Where are the electrons of W²⁰⁺?

W²⁰⁺ (xenon-like tungsten) has 54 electrons and a fixed nucleus, with H = Σᵢ(−½∇ᵢ² − 74/rᵢ) + W (continuum, nonrelativistic, atomic units), where W sums 1/rᵢⱼ over 1431 pairs. Let n count the electrons within R of the nucleus. Bound ⟨n⟩ in an exact ground state, of energy E, for R = 0.027, 0.096, 0.27, 0.56 and 0.83 bohr.

Bounds are rounded outwards (lower ones down, upper ones up). The gap and percentages come from the printed numbers.

The Hartree–Fock determinant [Kr] 4d¹⁰ 4f⁸ ⁷F gives E ≤ −15133. So for any number t, a lower bound L on H + tn gives, in the ground state, t⟨n⟩ ≥ L − E ≥ L + 15133. Smearing the 54 electrons to Gaussians of width s lowers their repulsion, and their difference from a screening charge (charges q shaped like exp(−r²/a²)) has a positive Coulomb energy. Dropping that square gives Onsager's inequality W ≥ Σᵢu(rᵢ) − D, with u(r) = maxₛ[Σq erf(r/√(a² + s²))/r − 1/(√(2π)s)] and D = ΣΣqq′/√(π(a² + a′²)). That leaves independent electrons, whose lowest levels we add up. At t = 0, (q, a) = (1.7, 0.02), (6.2, 0.057), (16, 0.15), (29.8, 0.4) gives D ≤ 4908.62 (the unrounded sum of self-energies near 57.6, 269, 681, 886 and cross terms near 197, 203, 143, 698, 516, 1259). At a few radii, with one term for each Gaussian and the smeared electron's self-energy last, adding the terms as rounded:

r | best s | u(r) | screened charge 74 − ru
0.01 | 0.014 | 74 + 118 + 120 + 84 − 28 = 368 | 70.3
0.02 | 0.016 | 62 + 114 + 119 + 84 − 25 = 354 | 66.9
0.05 | 0.025 | 33.1 + 92.3 + 114.6 + 83.5 − 16.0 = 307.5 | 58.6
0.1 | 0.040 | 17.0 + 59.4 + 102.0 + 82.0 − 10.0 = 250.4 | 49.0
0.2 | 0.066 | 8.5 + 31.0 + 73.3 + 76.7 − 6.0 = 183.5 | 37.3
0.5 | 0.15 | 3.40 + 12.40 + 31.97 + 53.77 − 2.66 = 98.88 | 24.6
1 | 0.37 | 1.70 + 6.20 + 15.99 + 29.52 − 1.08 = 52.33 | 21.7

Lower bounds on the filled levels of −½∇² − 74/r + u are 1s² −2385.70, 2s² −413.15, 2p⁶ −398.21, 3s² −111.35, 3p⁶ −104.22, 3d¹⁰ −90.65, 4s² −38.18, 4p⁶ −35.08, 4d¹⁰ −29.33, 4f⁸ −21.66, so E ≥ −10494.90 − 4908.62 ≥ −15404. That gap, 271 or 1.8% of the upper bound's size, gets divided by t, so t can't be small, while a large t distorts the atom.

The term tn is a barrier of radius R for t > 0, which bounds the count from below, and a well for t < 0, which bounds it from above. The screening is refitted each time. The table has the best t tried from a round series, and, if that gives information, a smaller and a larger one.

R | t | L | count
0.027 | 500 | −14460 | ≥ 1.3
0.027 | 1000 | −13602 | ≥ 1.5
0.027 | 2000 | −12182 | ≥ 1.4
0.027 | −500 | −16439 | ≤ 2.7
0.027 | −1000 | −17579 | ≤ 2.5
0.027 | −2000 | −20292 | ≤ 2.6
0.096 | 100 | −14436 | ≥ 6.9
0.096 | 200 | −13554 | ≥ 7.8
0.096 | 500 | −11582 | ≥ 7.1
0.096 | −100 | −16467 | ≤ 13.4
0.096 | −200 | −17643 | ≤ 12.6
0.096 | −500 | −21979 | ≤ 13.7
0.27 | 30 | −14587 | ≥ 18.2
0.27 | 70 | −13580 | ≥ 22.1
0.27 | 150 | −12111 | ≥ 20.1
0.27 | −30 | −16277 | ≤ 38.2
0.27 | −70 | −17578 | ≤ 35.0
0.27 | −150 | −20746 | ≤ 37.5
0.56 | 20 | −14543 | ≥ 29.5
0.56 | 50 | −13532 | ≥ 32.0
0.56 | 100 | −12078 | ≥ 30.5
0.56 | −200 | −25948 | ≤ 54.1 (no information)
0.56 | −500 | −42101 | ≤ 53.94
0.56 | −1000 | −69074 | ≤ 53.95
0.83 | 15 | −14644 | ≥ 32.6
0.83 | 30 | −13984 | ≥ 38.3
0.83 | 70 | −12703 | ≥ 34.7
0.83 | −700 | −53176 | ≤ 54.4 (no information)

For the barrier of height 1000 and radius 0.027, (q, a) = (1.5, 0.022), (6.1, 0.062), (16.3, 0.15), (30.1, 0.41) gives D ≤ 4790.41 and, per electron, the lower bounds 1s² −1704.43, 2p⁶ −371.26, 2s² −361.84, 3s² −100.99, 3p⁶ −97.97, 3d¹⁰ −92.10, 4s² −35.36, 4p⁶ −33.32, 4d¹⁰ −29.52, 4f⁸ −21.79, so H + tn ≥ −8811.06 − 4790.41 ≥ −13602. Hence ⟨n⟩ ≥ (−13602 + 15133)/1000 ≥ 1.5.

For the well of depth 1000 and radius 0.027, (q, a) = (2, 0.019), (5.4, 0.05), (16.2, 0.14), (30.1, 0.4) gives D ≤ 5041.65 and, per electron, the lower bounds 1s² −3161.07, 2p⁶ −452.33, 2s² −448.34, 3s² −118.61, 3p⁶ −116.36, 3d¹⁰ −89.36, 4s² −40.15, 4p⁶ −38.27, 4d¹⁰ −29.17, 4f⁸ −21.64, so H + tn ≥ −12536.52 − 5041.65 ≥ −17579. Hence ⟨n⟩ ≤ (−17579 + 15133)/(−1000) ≤ 2.5.

Taking the best rows, and that the count lies between 0 and 54:

R | subshells with ⟨r⟩ < R | determinant's count | certified count | enclosed charge 74 − ⟨n⟩
0.027 | 1s | 2.0 | 1.5 to 2.5 | 71.5 to 72.5
0.096 | 1s 2s 2p | 10.0 | 7.8 to 12.6 | 61.4 to 66.2
0.27 | 1s 2s 2p 3s 3p 3d | 27.7 | 22.1 to 35.0 | 39.0 to 51.9
0.56 | 1s 2s 2p 3s 3p 3d 4s 4p 4d 4f | 46.2 | 32.0 to 53.94 | 20.06 to 42.0
0.83 | 1s 2s 2p 3s 3p 3d 4s 4p 4d 4f | 53.0 | 38.3 to 54.0 | 20.0 to 35.7

The intervals span 50%, 48%, 47%, 47% and 30% of the determinant's counts. On average at most 15.7 electrons lie beyond 0.83 bohr.